Which excitation classes a density-matrix bound needs: the pentazolate ion (N₅⁻), (6e, 5o)

The model geometry is planar D5h, with these bond lengths in Å: N1–N2, N1–N5, N2–N3, N3–N4, N4–N5 1.31. H is the Coulomb Hamiltonian of 6 electrons in the 5 natural orbitals of a ¹A₁ CASSCF/cc-pVDZ solution, with 15 inner orbitals (9 a₁, 6 b₂) kept full. This finite model is defined by its integrals in double precision, and its lower bounds say nothing about the continuum.

Orbitals (C2v labels; main atomic weights):
1 (b₁): π(N–N); N 2p 100%
2 (a₂): π(N2–N3, N4–N5); N2/N5 2p 72%, N3/N4 2p 27%
3 (b₁): π(N–N); N3/N4 2p 52%, N1 2p 40%
4 (a₂): π*(N–N); N3/N4 2p 72%, N2/N5 2p 28%
5 (b₁): π*(N1–N2, N1–N5); N2/N5 2p 52%, N1 2p 40%

The determinant Φ with occupations |22200⟩ lies at −272.2071 hartree. E is H's lowest singlet eigenvalue, in millihartree (mEh) from there, and −E will be called the correlation energy. If operators are sorted by whether each index is filled or empty in Φ, which classes tighten the lower bound?

Energy bounds are rounded outwards (lower ones down, upper ones up). The gaps and percentages that follow come from the printed numbers.

⟨H⟩ is linear in the one- and two-electron density matrices (the moments), so its minimum under conditions that every state obeys is a lower bound, here certified in interval arithmetic. The minimizing moments are called the optimum. With annihilators a, occupations n = a†a and their total N, ⟨B†B⟩ ≥ 0 for any linear combination B of monomials aa (D), a†a† (Q) or a†a (G). For aaa (T1) or a†aa (T2), the three-electron terms cancel in ⟨B†B + BB†⟩ ≥ 0. The moments are spin-invariant, and obey the sum rules ⟨X(N − 6)⟩ = ⟨XS_z⟩ = 0 for X = 1 or a†a.

Full CI (28 ¹A₁ functions) gives a state Ψ with the leading weights |22200⟩ 0.927, |11211⟩ 0.012, |21111⟩ 0.0097, |22020⟩ 0.0085, |20220⟩ 0.0085, |22002⟩ 0.0085 and occupations 1.967, 1.943, 1.943, 0.074, 0.074. Ψ proves E ≤ −67.7211 and is numerically exact, so a lower bound's gap to that is its own slack. DQG gives E ≥ −73.47 in 0.09 s, a gap of 5.7489 mEh, or 8.5% of the correlation energy.

Write o for an annihilator on the filled orbitals 1, 2 and 3, and v for one on the empty 4 and 5. The column Φ has ⟨B†B⟩, or ⟨B†B + BB†⟩, in Φ for a monomial B on distinct spin orbitals. Moments are uncertified. Barring one class of monomials from the B of DQG gives:
class | monomials | Φ | E ≥ without it | factor on the gap
oo (D) | C(6,2) = 15 | 1 | −76.34 | ×1.50
ov (D) | 6×4 = 24 | 0 | −73.89 | ×1.07
vv (D) | C(4,2) = 6 | 0 | −76.34 | ×1.50
o†o† (Q) | C(6,2) = 15 | 0 | −87.9 | ×3.51
o†v† (Q) | 6×4 = 24 | 0 | −89.4 | ×3.77
v†v† (Q) | C(4,2) = 6 | 1 | −87.48 | ×3.44
o†o (G) | 6×6 = 36 | 0 | −83.82 | ×2.80
o†v (G) | 6×4 = 24 | 0 | −129.1 | ×10.7
v†o (G) | 4×6 = 24 | 1 | −123.3 | ×9.67
v†v (G) | 4×4 = 16 | 0 | −80.86 | ×2.29

Without vv, the optimum violates D, for example on orbitals 3 [π(N–N)], 4 [π*(N–N)] and 5 [π*(N1–N2, N1–N5)]. Take B₁ = a₃↓a₃↑, B₂ = a₄↓a₄↑ and B₃ = a₅↓a₅↑.
rounded mean of | Ψ | optimum
B₁†B₁ = n₃↑n₃↓ | 0.961 | 0.952
B₂†B₂ = n₄↑n₄↓ | 0.026 | 0.025
B₃†B₃ = n₅↑n₅↓ | 0.026 | 0.025
B₁†B₂ = a†₃↑a†₃↓a₄↓a₄↑ | −0.092 | −0.111
B₁†B₃ = a†₃↑a†₃↓a₅↓a₅↑ | −0.092 | −0.111
B₂†B₃ = a†₄↑a†₄↓a₅↓a₅↑ | 0.014 | −0.013
For B = B₁ + 3B₂ + 3B₃, the last column gives ⟨B†B⟩ = 0.952 + 9×0.025 + 9×0.025 − 6×0.111 − 6×0.111 − 18×0.013 = −0.164, against 0.577 in Ψ.

Without o†v†, the optimum violates Q, for example on orbitals 1, 3 [π(N–N)] and 5 [π*(N1–N2, N1–N5)]. Take B₁ = a†₃↑a†₅↓ and B₂ = a†₁↑a†₅↓.
rounded mean of | Ψ | optimum
B₁†B₁ = (1−n₃↑)(1−n₅↓) = 1 − n₃↑ − n₅↓ + n₃↑n₅↓ | 0.015 | 0.016
B₂†B₂ = (1−n₁↑)(1−n₅↓) = 1 − n₁↑ − n₅↓ + n₁↑n₅↓ | 0.008 | 0.000
B₁†B₂ = −(1 − n₅↓)a†₁↑a₃↑ | −0.009 | −0.012
In the last column B₂ has a mean square of about zero, which by Cauchy–Schwarz leaves no room for such a cross term. For B = B₁ + B₂, ⟨B†B⟩ = 0.016 + 0.000 − 2×0.012 = −0.008, against 0.005 in Ψ.

Without o†v, the optimum violates G, for example on orbitals 2 [π(N2–N3, N4–N5)], 3 [π(N–N)], 4 [π*(N–N)] and 5 [π*(N1–N2, N1–N5)]. Take B₁ = a†₅↑a₃↑, B₂ = a†₃↓a₅↓ and B₃ = a†₂↑a₄↑.
rounded mean of | Ψ | optimum
B₁†B₁ = n₃↑(1−n₅↑) = n₃↑ − n₃↑n₅↑ | 0.951 | 0.893
B₂†B₂ = (1−n₃↓)n₅↓ = n₅↓ − n₃↓n₅↓ | 0.016 | 0.077
B₃†B₃ = (1−n₂↑)n₄↑ = n₄↑ − n₂↑n₄↑ | 0.016 | 0.077
B₁†B₂ = a†₃↑a₅↑a†₃↓a₅↓ = a†₃↑a†₃↓a₅↓a₅↑ | −0.092 | −0.134
B₁†B₃ = a†₃↑a₅↑a†₂↑a₄↑ = a†₂↑a†₃↑a₅↑a₄↑ | −0.056 | −0.242
B₂†B₃ = a†₅↓a₃↓a†₂↑a₄↑ = −a†₂↑a†₅↓a₄↑a₃↓ | 0.010 | −0.016
For B = B₁ + 2B₂ + 3B₃, the last column gives ⟨B†B⟩ = 0.893 + 4×0.077 + 9×0.077 − 4×0.134 − 6×0.242 − 12×0.016 = −0.286, against 0.575 in Ψ.

Now add one three-index class to DQG. An eigenvalue is the least value of a condition's mean square over B with coefficients of norm 1, here at the DQG optimum (– if above −10⁻⁵).
class | monomials | Φ | eigenvalue | E ≥ | gap closed
ooo (T1) | C(6,3) = 20 | 1 | – | −73.47 | 0%
oov (T1) | C(6,2)×4 = 60 | 0 | −0.0018 | −73.27 | 3.5%
ovv (T1) | 6×C(4,2) = 36 | 0 | – | −73.47 | 0%
vvv (T1) | C(4,3) = 4 | 1 | – | −73.47 | 0%
o†oo (T2) | 6×C(6,2) = 90 | 0 | – | −73.47 | 0%
o†ov (T2) | 6×6×4 = 144 | 0 | −0.0030 | −72.93 | 9.4%
o†vv (T2) | 6×C(4,2) = 36 | 1 | – | −73.47 | 0%
v†oo (T2) | 4×C(6,2) = 60 | 1 | – | −73.47 | 0%
v†ov (T2) | 4×6×4 = 96 | 0 | – | −73.47 | 0%
v†vv (T2) | 4×C(4,2) = 24 | 0 | – | −73.47 | 0%

Within o†ov, the DQG optimum violates T2, for example on orbitals 1 [π(N–N)], 2 [π(N2–N3, N4–N5)], 4 [π*(N–N)] and 5 [π*(N1–N2, N1–N5)]. Take B₁ = a†₁↓a₅↑a₂↑ and B₂ = a†₂↓a₄↑a₂↑ (braces are anticommutators).
rounded mean of | Ψ | DQG
{B₁†, B₁} = (1−n₁↓)n₂↑n₅↑ + n₁↓(1−n₂↑)(1−n₅↑) = n₁↓ − n₁↓n₂↑ − n₁↓n₅↑ + n₂↑n₅↑ | 0.01475 | 0.01315
{B₂†, B₂} = n₂↑(1−n₂↓)n₄↑ + (1−n₂↑)n₂↓(1−n₄↑) | 0.00741 | 0.00658
{B₁†, B₂} = −[n₂↑ + (1−n₂↑)]a†₂↓a†₅↑a₄↑a₁↓ = −a†₂↓a†₅↑a₄↑a₁↓ | −0.00910 | −0.00967
In the last column the cross term's size exceeds the Cauchy–Schwarz limit √(0.01315×0.00658) = 0.00930. For B = 2B₁ + 3B₂, ⟨B†B + BB†⟩ = 4×0.01315 + 9×0.00658 − 12×0.00967 = −0.00422, against 0.01649 in Ψ. Alone, this 2×2 block gains next to nothing.

Two classes in the same B also bring their cross terms. The best six of the 21 pairs within T1 or T2:
pair | their separate shares | E ≥ | gap closed
o†ov with v†ov | 9.4% and 0% | −70.84 | 46%
oov with ovv | 3.5% and 0% | −71.53 | 34%
o†ov with v†oo | 9.4% and 0% | −71.83 | 29%
ooo with ovv | 0% and 0% | −72.00 | 26%
o†vv with v†ov | 0% and 0% | −72.19 | 22%
o†oo with v†ov | 0% and 0% | −72.66 | 14%

Across o†ov and v†ov, the DQG optimum violates T2, for example on orbitals 1, 3 [π(N–N)] and 5 [π*(N1–N2, N1–N5)]. Take B₁ = a†₁↓a₅↑a₃↑, B₂ = a†₅↓a₅↑a₃↑ and B₃ = a†₃↓a₅↑a₃↑.
rounded mean of | Ψ | DQG
{B₁†, B₁} = (1−n₁↓)n₃↑n₅↑ + n₁↓(1−n₃↑)(1−n₅↑) = n₁↓ − n₁↓n₃↑ − n₁↓n₅↑ + n₃↑n₅↑ | 0.0147 | 0.0132
{B₂†, B₂} = n₃↑n₅↑(1−n₅↓) + (1−n₃↑)(1−n₅↑)n₅↓ | 0.0074 | 0.0078
{B₃†, B₃} = n₃↑(1−n₃↓)n₅↑ + (1−n₃↑)n₃↓(1−n₅↑) | 0.0074 | 0.0066
{B₁†, B₂} = −[n₃↑n₅↑ − (1−n₃↑)(1−n₅↑)]a†₅↓a₁↓ = (1 − n₃↑ − n₅↑)a†₅↓a₁↓ | 0.0000 | 0.0015
{B₁†, B₃} = −[n₃↑n₅↑ − (1−n₃↑)(1−n₅↑)]a†₃↓a₁↓ = (1 − n₃↑ − n₅↑)a†₃↓a₁↓ | 0.0091 | 0.0097
{B₂†, B₃} = −[n₃↑n₅↑ − (1−n₃↑)(1−n₅↑)]a†₃↓a₅↓ = (1 − n₃↑ − n₅↑)a†₃↓a₅↓ | −0.0001 | −0.0027
For B = B₁ − B₂ − 2B₃, the last column gives ⟨B†B + BB†⟩ = 0.0132 + 0.0078 + 4×0.0066 − 2×0.0015 − 4×0.0097 − 4×0.0027 = −0.0052, against 0.0149 in Ψ. Alone, this 3×3 block gives E ≥ −73.43, closing 0.7% of the gap.

Across o†ov and v†oo, the DQG optimum violates T2, for example on orbitals 1 [π(N–N)], 2 [π(N2–N3, N4–N5)], 3 [π(N–N)], 4 [π*(N–N)] and 5 [π*(N1–N2, N1–N5)]. Take B₁ = a†₅↓a₃↑a₂↑, B₂ = a†₁↓a₄↑a₁↑, B₃ = a†₁↓a₅↑a₂↑ and B₄ = a†₁↓a₄↑a₃↑, with {B₁†, B₂} = 0.
rounded mean of | Ψ | DQG
{B₁†, B₁} = n₂↑n₃↑(1−n₅↓) + (1−n₂↑)(1−n₃↑)n₅↓ = n₅↓ + n₂↑n₃↑ − n₂↑n₅↓ − n₃↑n₅↓ | 0.9361 | 0.9352
{B₂†, B₂} = n₁↑(1−n₁↓)n₄↑ + (1−n₁↑)n₁↓(1−n₄↑) | 0.0116 | 0.0143
{B₃†, B₃} = (1−n₁↓)n₂↑n₅↑ + n₁↓(1−n₂↑)(1−n₅↑) | 0.0147 | 0.0132
{B₄†, B₄} = (1−n₁↓)n₃↑n₄↑ + n₁↓(1−n₃↑)(1−n₄↑) | 0.0147 | 0.0132
{B₁†, B₃} = [n₂↑ + (1−n₂↑)]a†₁↓a†₃↑a₅↓a₅↑ = a†₁↓a†₃↑a₅↓a₅↑ | 0.0526 | 0.0581
{B₁†, B₄} = −[n₃↑ + (1−n₃↑)]a†₁↓a†₂↑a₅↓a₄↑ = −a†₁↓a†₂↑a₅↓a₄↑ | 0.0526 | 0.0581
{B₂†, B₃} = [(1−n₁↓) + n₁↓]a†₁↑a†₄↑a₅↑a₂↑ = a†₁↑a†₄↑a₅↑a₂↑ | 0.0060 | 0.0052
{B₂†, B₄} = [(1−n₁↓)n₄↑ − n₁↓(1−n₄↑)]a†₁↑a₃↑ = −(n₁↓ − n₄↑)a†₁↑a₃↑ | 0.0060 | 0.0052
{B₃†, B₄} = [(1−n₁↓) + n₁↓]a†₂↑a†₅↑a₄↑a₃↑ = a†₂↑a†₅↑a₄↑a₃↑ | −0.0023 | −0.0042
For B = B₁ + 5B₂ − 7B₃ − 7B₄, the last column gives ⟨B†B + BB†⟩ = 0.9352 + 25×0.0143 + 49×0.0132 + 49×0.0132 − 14×0.0581 − 14×0.0581 − 70×0.0052 − 70×0.0052 − 98×0.0042 = −0.1801, against 0.1285 in Ψ. Alone, this 4×4 block gives E ≥ −73.30, closing 3.0% of the gap.

From the best pair, classes are added according to the eigenvalue that they expose at the last optimum.
added | eigenvalue | spin-adapted operators | E ≥ | gap over −E | DQG gap closed | seconds
o†ov, v†ov | −0.0039 | 90 | −70.84 | 4.6% | 46% | 0.2
v†oo | −0.0033 | 114 | −69.421 | 2.5% | 70% | 0.2
o†oo | −0.0014 | 150 | −68.066 | 0.51% | 94% | 0.3
o†vv | −0.00040 | 165 | −67.962 | 0.36% | 96% | 0.3
v†vv | −0.00013 | 175 | −67.8158 | 0.14% | 98% | 0.3
ooo, oov, ovv, vvv | not calculated | 225 | −67.8005 | 0.12% | 99% | 0.4

With 40% of the operators, o†ov and v†ov bring 46% of what all of T1 and T2 bring.